Ground state of a quantum graph with two independent loops and six Dirichlet ends

The wires are AB, AC, BC, BD, DE, EH, FJ, GJ, HI, FO of length 1; DG, EF, AO, CO, GO, HO, JO of length 2. On each, the Hamiltonian is −d²/dx². At an end marked O, ψ = 0. At the vertices A to J, ψ is continuous and its outgoing slopes add up to zero. Bound the lowest level λ₁.

Bounds are rounded outwards (lower ones down, upper ones up), and the tabulated energies are rounded up. Gaps come from the printed bounds.

The total length is 24, and cutting HI would isolate a part from O, so rearrangement onto an interval with one free end gives λ₁ ≥ π²/2304 ≥ 0.00428.

The torsion function w solves −w″ = 1. Its vertex values, named after the vertices, obey Σ(own − neighbour's)/ℓ = Σℓ/2, summed over a vertex's wires, of lengths ℓ:

5A − 2B − 2C = 4
−2A + 6B − 2C − 2D = 3
−2A − 2B + 5C = 4
−2B + 5D − 2E − G = 4
−2D + 5E − F − 2H = 4
−E + 5F − 2J = 4
−D + 4G − 2J = 5
−2E + 5H − 2I = 4
−2H + 2I = 1
−2F − 2G + 5J = 4

So (A, B, C, D, E, F, G, H, I, J) = (1006, 1177, 1006, 1270, 1211, 683, 910, 1084, 1167, 770)/166.

wire | ℓ | w, with x from the first end | maximum | ∫w | ∫w²
AB | 1 | 503/83 + 127x/83 − x²/2 | 7.090 at B | 6.6586 | 44.43
AC | 1 | 503/83 + x/2 − x²/2 | 6.185 at x = 1/2 | 6.1436 | 37.74
BC | 1 | 1177/166 − 44x/83 − x²/2 | 7.090 at B | 6.6586 | 44.43
BD | 1 | 1177/166 + 88x/83 − x²/2 | 7.651 at D | 7.4538 | 55.59
DE | 1 | 635/83 + 12x/83 − x²/2 | 7.661 at x = 12/83 | 7.5562 | 57.11
DG | 2 | 635/83 − 7x/83 − x²/2 | 7.651 at D | 13.7992 | 96.04
EF | 2 | 1211/166 − 49x/83 − x²/2 | 7.295 at E | 12.0763 | 74.65
EH | 1 | 1211/166 − 22x/83 − x²/2 | 7.295 at E | 6.9960 | 48.99
FJ | 1 | 683/166 + 85x/83 − x²/2 | 4.639 at J | 4.4598 | 19.91
GJ | 1 | 455/83 − 57x/166 − x²/2 | 5.482 at G | 5.1436 | 26.52
HI | 1 | 542/83 + x − x²/2 | 7.030 at I | 6.8635 | 47.13
AO | 2 | 503/83 − 337x/166 − x²/2 | 6.060 at A | 6.7269 | 28.79
CO | 2 | 503/83 − 337x/166 − x²/2 | 6.060 at C | 6.7269 | 28.79
FO | 1 | 683/166 − 300x/83 − x²/2 | 4.114 at F | 2.1406 | 5.99
GO | 2 | 455/83 − 289x/166 − x²/2 | 5.482 at G | 6.1486 | 23.96
HO | 2 | 542/83 − 188x/83 − x²/2 | 6.530 at H | 7.1968 | 33.05
JO | 2 | 385/83 − 219x/166 − x²/2 | 4.639 at J | 5.3052 | 17.70

For a positive function, the least value of −w″/w is a lower bound (Barta), so λ₁ ≥ 1/max w ≥ 0.1305. As a trial state, w gives λ₁ ≤ ∫w/∫w² ≈ 118.05/690.82, at most 0.1709.

Grounding one more vertex (ψ = 0 there) gives a lowest level of at most λ₂. The new torsion function peaks at 6.042 for A, 5.365 for B, 6.042 for C, 162/41 for D, 4.547 for E, 6.403 for F, 5.928 for G, 5.786 for H, 6.517 for I and 6.364 for J. With D grounded it has A = 3, B = 5/2, C = 3, E = 439/164, F = 407/164, G = 110/41, H = 283/82, I = 162/41, J = 235/82 and peaks at I, so Barta gives λ₂ ≥ 0.253.

With more digits, the energy of w is 118.054/690.819 ≈ 0.17089, and its variance is 24/690.819 − 0.17089² ≈ 0.00554. Temple's bound is 0.17089 − 0.00554/(0.253 − 0.17089), so λ₁ ≥ 0.1034, no better than Barta's 0.1305. Each further step solves −v″ = w and replaces w by v. The table gives its energy and variance, and Temple's bound both with λ₂ ≥ 0.253 and with λ₂ ≥ 0.373, which an exact count of levels proves.

step | upper | variance | lower, with 0.253 | with 0.373 | smaller gap/upper | time so far
1 | 0.1709 | 0.00554 | 0.1034 | 0.1434 | 16% | <1 ms
2 | 0.16802 | 7.0×10⁻⁵ | 0.16719 | 0.16767 | 0.21% | 2 ms
3 | 0.1678956 | 4.33×10⁻⁶ | 0.167844 | 0.167874 | 0.013% | 4 ms
4 | 0.1678854 | 4.2×10⁻⁷ | 0.1678804 | 0.1678833 | 0.0013% | 7 ms